Sums of squares for a spin-½ chain with XIZ, ZIX, XZ and ZX terms

Each site n ∈ ℤ has a spin ½, with Pauli matrices Xₙ, Yₙ, Zₙ, and

H = Σₙ [−XₙZₙ₊₂ − ZₙXₙ₊₂ + XₙZₙ₊₁ + ZₙXₙ₊₁].

Bound the ground-state energy per site, e, by writing H as a constant plus squares.

Bounds are rounded outwards (lower ones down, upper ones up). Gaps come from the printed numbers.

Term by term, e ≥ −4. Anticommuting terms do better, with a term shared among its translates where that helps: (−Z₁X₃ + 0.5X₁Z₂ + 0.5X₂Z₃)² = 1.5 and (−X₁Z₃ + 0.5Z₁X₂ + 0.5Z₂X₃)² = 1.5, so e ≥ −√1.5 − √1.5 ≥ −2.450.

A square A†A has a nonnegative mean, and a Pauli string's lies in [−1, 1]. Write ≃ for equality once summed over translates.
A = X₁ + Z₁ + X₂ + Z₂ has A†A = 4 + 2X₁X₂ + 2X₁Z₂ + 2Z₁X₂ + 2Z₁Z₂.
B = 12 + 3X₂Z₃ + 3Z₂X₃ + 2X₃Z₄ + 2Z₃X₄ − 4X₁Z₃ − 4Z₁X₃ − 2X₃Z₅ − 2Z₃X₅ has B†B ≃ 210 − 32X₁X₂ + 120X₁Z₂ + 26Y₁Y₂ + 120Z₁X₂ − 32Z₁Z₂ + 12X₁X₃ − 144X₁Z₃ + 40Y₁Y₃ − 144Z₁X₃ + 12Z₁Z₃ − 28X₁X₄ − 28Z₁Z₄ + 16X₁X₅ + 16Z₁Z₅.
C = 6Y₁ + 11Y₂ − 5Y₃ + 12iX₂Z₃ − 12iZ₂X₃ + 3iX₃Z₄ − 3iZ₃X₄ − 8iX₁Z₃ + 8iZ₁X₃ − 11iX₃Z₅ + 11iZ₃X₅ has C†C ≃ 858 + 96X₁X₂ − 284Y₁Y₂ + 96Z₁Z₂ − 138X₁X₃ − 430Y₁Y₃ − 138Z₁Z₃ + 312X₁X₄ + 312Z₁Z₄ − 176X₁X₅ − 176Z₁Z₅.
The summand of H is then ≃ 0.081 A†A + 0.00694 B†B + 0.00062 C†C − 2.31336 + 0.00056 X₁X₂ + 0.0052 X₁Z₂ − 0.00436 Y₁Y₂ + 0.0052 Z₁X₂ + 0.00056 Z₁Z₂ + 0.00228 X₁X₃ − 0.00064 X₁Z₃ − 0.011 Y₁Y₃ − 0.00064 Z₁X₃ + 0.00228 Z₁Z₃ + 0.00088 X₁X₄ + 0.00088 Z₁Z₄ − 0.00192 X₁X₅ − 0.00192 Z₁Z₅, so e ≥ −2.35168, after subtracting the sizes of the leftover strings.

Matrix-product states of bond dimension χ give e ≤ −2.102 (χ = 2) and −2.139 (χ = 4 to 32). From its unrounded means, the best has ⟨A†A⟩ = 0.26, ⟨B†B⟩ = 14.76 and ⟨C†C⟩ = 98. With their weights these contribute 0.021 + 0.102 + 0.061 = 0.184 to its excess of about 0.213 over −2.35168, and the leftover strings the rest. The best product state found has −2.000, which puts the correlation energy at about 0.139. Gaps to −2.139 below are fractions of that.

A semidefinite program finds the best squares built from all strings, of limited length, in a window of sites, with leftover terms of H bounded by their size:

most factors | most sites spanned | window | strings | e ≥ | gap | time
1 | 1 | 4 | 13 | −3.12501 | 709% | 0.01 s
1 | 1 | 12 | 37 | −3.12501 | 709% | 0.02 s
2 | 2 | 4 | 40 | −2.450 | 224% | 0.02 s
2 | 2 | 10 | 112 | −2.335 | 141% | 0.1 s
2 | 3 | 6 | 100 | −2.199 | 43% | 0.1 s
3 | 3 | 4 | 112 | −2.450 | 224% | 0.07 s
3 | 3 | 6 | 208 | −2.168 | 21% | 0.6 s
2 | 3 | 10 | 184 | −2.186 | 34% | 0.8 s
3 | 3 | 8 | 304 | −2.156 | 12% | 3 s
3 | 4 | 6 | 397 | −2.158 | 14% | 3 s

So −2.156 ≤ e ≤ −2.139. The lower bound comes from the row (3, 3, 8), by a separate certificate that is not printed.

uncertified mean | best row's optimum | trial state
XₙZₙ₊₂ | 0.563 | 0.547
ZₙXₙ₊₂ | 0.563 | 0.547
XₙZₙ₊₁ | −0.515 | −0.523
ZₙXₙ₊₁ | −0.515 | −0.523
XₙXₙ₊₁ | −0.400 | −0.413
YₙYₙ₊₁ | 0.152 | 0.139
ZₙZₙ₊₁ | −0.400 | −0.413
XₙXₙ₊₂ | 0.366 | 0.395
YₙYₙ₊₂ | 0.191 | 0.155